Four estimates tested against bounds for hard-core bosons on a graph of five sites and six bonds

The bonds ⟨ij⟩ are 1–2, 1–3, 2–3, 2–4, 3–4, 3–5. N bosons, at most one to a site, have H = Σ [V nᵢnⱼ − t(bᵢ†bⱼ + bⱼ†bᵢ)]. On which side of the lowest eigenvalue E₀ do the usual estimates from three moments of a state φ fall?
  N = 3; t = 1 on 1–3, 3–4 and 2 elsewhere; V = −2 on 2–3, 1 on 1–3, 3–4 and −1 elsewhere; φ is built from a configuration of lowest energy

Bounds are rounded outwards (lower ones down, upper ones up), while estimates and Ritz values are rounded to the nearest. Percentages come from the rounded numbers as printed.

No off-diagonal element is positive, so by Perron–Frobenius some ground state is nonnegative and has every symmetry. Up to the site permutation (1 4), the amplitudes (with their weights) are ψ₁ on 11100 (2), ψ₂ on 11010 (1), ψ₃ on 11001 (2), ψ₄ on 10110 (1), ψ₅ on 10101 (2), ψ₆ on 10011 (1), ψ₇ on 01101 (1). The weight w counts the configurations that share an amplitude. H is symmetric for the squared norm Σ wψ², and ⟨H⟩ = Σ wψ(Hψ)/Σ wψ². On the amplitudes, H acts as
  (Hψ)₁ = −2ψ₁ − ψ₂ − 2ψ₃ − 2ψ₄
  (Hψ)₂ = −2ψ₁ − 2ψ₂ − 2ψ₄
  (Hψ)₃ = −2ψ₁ − ψ₃ − 2ψ₅ − 2ψ₆ − ψ₇
  (Hψ)₄ = −4ψ₁ − 2ψ₂ + 2ψ₄ − 2ψ₆
  (Hψ)₅ = −2ψ₃ − ψ₆ − 2ψ₇
  (Hψ)₆ = −4ψ₃ − 2ψ₄ − 2ψ₅
  (Hψ)₇ = −2ψ₃ − 4ψ₅ − 3ψ₇

φ = (0, 0, 0, 0, 0, 0, 1) has Hφ = (0, 0, −1, 0, −2, 0, −3) and H²φ = (2, 0, 8, 0, 8, 8, 19). Its means of H, H² and H³ are −3, 19, −105, so its energy is η = −3, with variance σ² = 10 and third central moment κ = 12. In the span of φ and Hφ, the Ritz values are η + y ± √(y² + σ²) with y = κ/(2σ²), here −12/5 ± √(9/25 + 10) ≈ −5.619, 0.819, and φ's squared overlap with the lower state is p = [1 + y/√(y² + σ²)]/2 ≈ 0.593.

For any positive ψ, the lowest level is a weighted average of the entry-by-entry ratios Hψ/ψ, as the overlap of ψ with that nonnegative ground state shows. So the least ratio is a lower bound (Barta), while ⟨H⟩ is an upper bound. ψ = (34, 25, 45, 30, 34, 43, 55) gives Hψ = (−243, −178, −322, −212, −243, −308, −391), with ratios of about −7.15, −7.12, −7.16, −7.07, −7.15, −7.16, −7.11. The least gives E₀ ≥ −308/43 ≥ −7.1628, and ⟨H⟩ = (−16524 − 4450 − 28980 − 6360 − 16524 − 13244 − 21505)/(2312 + 625 + 4050 + 900 + 2312 + 1849 + 3025) ≤ −7.1377.

Hence −7.1628 ≤ E₀ ≤ −7.1377, a gap of 0.61% of the trial energy's depth below the best unsymmetrized configuration (at −3). Numerically (uncertified) E₀ ≈ −7.1378, so the lower bound has over 99% of the slack.

Set against that enclosure, the estimates from φ (with the Ritz values and p unrounded) are
  Weinstein, η − σ: −6.162, above E₀
  Temple, η − σ²/(β − η) with the upper Ritz value for β: −5.619, above E₀
  Davidson, which multiplies the lower Ritz value's gain on η by 2 − p: −6.684, above E₀
  connected moments, η − σ⁴/κ: −11.333, below E₀
Temple's formula has returned the lower Ritz value, an upper bound: it needs a β that is at most the second level. Weinstein's interval η ± σ always holds some level, but here not the lowest.